Ground-state conditions on ⟨XX + YY⟩ for the spin-1/2 XY model in a field on the kagome lattice with bonds across the hexagons, J = (1, 1), h = 1.5

Spins 1/2 with Pauli matrices X, Y, Z sit on the infinite kagome lattice with bonds across the hexagons. Its 2D cell has three sites (A1 to A3), and A2(0,1) is A2 shifted by (0,1) cells. Each cell's nine bonds form two symmetry classes:
class 1, J₁ = 1: A1–A2, A1–A2(0,1), A1–A3, A1–A3(−1,1), A2–A3, A2–A3(−1,0) (making a connected net)
class 2, J₂ = 1: A1–A1(1,0), A2–A2(1,−1), A3–A3(0,1) (diameters of the hexagons, making chains)
H = Σ J (XᵢXⱼ + YᵢYⱼ) − h Σ Zᵢ counts each bond once, with h = 1.5. Bound t₂, the mean of ⟨XX + YY⟩ over the class-2 bonds, from both sides, for every periodic state that has the least energy per site, e.

Bounds and ranges are rounded outwards (lower ends down, upper ends up), and a tiny safety margin can shift even round values. Widths and percentages come from the printed numbers.

Let t₁, t₂ be the means of ⟨XX + YY⟩ over each class and m that of ⟨Z⟩ over the sites. Then e = 2t₁ + t₂ − 1.5 m. Averaged over spin rotations about z, a bond has ⟨XX⟩ = ⟨YY⟩ = t/2. A ground state is stationary, ⟨[H, O]⟩ = 0 for any local O. It is also stable, ⟨P†[H, P]⟩ ≥ 0, as no local operator P can lower its energy (Bratteli–Kishimoto–Robinson). Both conditions are linear in the state, so they survive averaging over symmetries.

Call A1 site 0 and its neighbours A2, A3, A2(0,1), A3(−1,1), A1(1,0), A1(−1,0) sites 1 to 6. Then
  [H, X₀]/2i = −1.5 Y₀ − Z₀Y₁ − Z₀Y₂ − Z₀Y₃ − Z₀Y₄ − Z₀Y₅ − Z₀Y₆
  [H, Y₀]/2i = 1.5 X₀ + Z₀X₁ + Z₀X₂ + Z₀X₃ + Z₀X₄ + Z₀X₅ + Z₀X₆
For P = aX₀ + ibY₀, stability reads a²(1.5 m − 2t₁ − t₂) + 2ab(−1.5) + b²(1.5 m − 2t₁ − t₂) ≥ 0 for all real a and b. In particular a = ±b gives 3m − 4t₁ − 2t₂ − 3 ≥ 0 and 3m − 4t₁ − 2t₂ + 3 ≥ 0.

Any state bounds e from above. These repeat a unit along the given cell vectors, perhaps with commuting or disjoint gates on top, so that interval arithmetic can evaluate them on the infinite lattice.
optimized unit | repeated by | e ≤
twelve unentangled spins | (2,0) (0,2) | −2.2390
twelve spins with 36 commuting gates exp(−iθSᶻSᶻ), one a bond, in local axes | (2,0) (0,2) | −2.3337
one 12-site cluster | (2,0) (0,2) | −2.3012
one 12-site cluster joined by three 4-site gates | (2,0) (0,2) | −2.3271

The matrix ⟨P†Q⟩ over any list of operators is positive semidefinite in every state. A ground state averaged over symmetries keeps its energy, so entries can be equated under translations and 12 point operations, and many vanish or coincide by spin symmetries and time reversal. Optimizing over the remaining entries, or moments, is a semidefinite program, whose dual certificate is verified in interval arithmetic. The list is centred on A1, with 1 included, and reach is the sum of an operator's sites' distances from the centre, in bonds. This positivity uses X, Y, Z to reach 2 (75); H's own bond strings to reach 2 (16); other Pauli strings on bonds to reach 2 (56); products of spins two steps apart to reach 2 (279). Stability uses X, Y, Z to reach 2 (75); bond strings to reach 1 (54). The equations come from those short products O of two listed operators whose commutator needs no new moment. Each row minimizes and maximizes t₂, and also e where no trial energy is assumed.
row | constraints | moments | equations | t₂ | width, of the possible 4 | e | seconds for t₂
1 | positivity, and e at most the unentangled state's | 990 | 0 | −1.331 to −0.547 | 20% | ≥ −2.5570 | 2
2 | positivity, and e at most the best trial state's | 990 | 0 | −1.313 to −0.659 | 16% | ≥ −2.5570 | 2
3 | positivity and stationarity, with no trial state | 990 | 10 | −1.366 to 1.366 | 68% | −2.5566 to 3.4270 | 1
4 | row 3, and stability for P on one site | 990 | 10 | −1.365 to 0.204 | 39% | −2.5566 to −1.4999 | 2
5 | row 3, and stability for sums of one-site operators | 1086 | 15 | −1.341 to 0.198 | 38% | −2.5566 to −1.4999 | 2
6 | row 5, with bond strings in those sums | 1477 | 65 | −1.315 to 0.139 | 36% | −2.5563 to −1.5067 | 4
7 | row 6 without stationarity | 1477 | 0 | −1.318 to 0.140 | 36% | −2.5570 to −1.5066 | 5
8 | row 6, and e at most the best trial state's | 1477 | 65 | −1.302 to −0.662 | 16% | ≥ −2.5563 | 6
9 | row 8 with longer lists | 2912 | 92 | −1.272 to −0.679 | 15% | ≥ −2.5381 | 22

Row 9 takes X, Y, Z to reach 3 (159); H's own bond strings to reach 4 (100) for positivity and bond strings to reach 2 (72) for stability. The trial energy alone (row 2) leaves a window of 0.654, stability and stationarity alone (row 6) leave 1.454, and together (row 8) they leave 0.64. With no wavefunction at all, the conditions prove e ≤ −1.5067, which is weaker than even the unentangled state.

The rows' certificates aren't printed. Row 9 gives the best lower bound on e, and a trial state the best upper one. So −2.5381 ≤ e ≤ −2.3337, which is 0.0947 to 0.2991 below the unentangled state's −2.2390. Diagonalizing 15 sites with periods (2,−3) (1,1) gives an uncertified −2.1521, which the upper bound rules out for the infinite lattice.
The result is −1.272 ≤ t₂ ≤ −0.679, from row 9. The unentangled state has −0.842, and the best trial state has −0.954. Row 8 also bounds other symmetry-averaged means:
mean | proved range
t₁ | −0.621 to −0.330
m | 0.035 to 0.561
XX on A1–A2(1,0) (2 steps apart) | 0.118 to 0.395
XX on A1–A1(0,1) (2 steps apart) | −0.177 to 0.153
XX on A1–A2(0,−1) (3 steps apart) | −0.447 to 0.409
XX on A1–A1(1,1) (3 steps apart) | −0.459 to 0.563

At other fields, row 6 needs no trial state to give:
h | t₂ | e | width of e's range, relative to its lower end
0.5 | −1.366 to 0.351 | −2.3750 to −0.6756 | 72%
1 | −1.359 to 0.317 | −2.4419 to −1.0357 | 58%
2 | −1.226 to 0.000 | −2.7230 to −1.9999 | 27%
2.5 | −1.095 to −0.066 | −2.9474 to −2.4999 | 15%
3.5 | −0.651 to 0.001 | −3.5828 to −3.4999 | 2.3%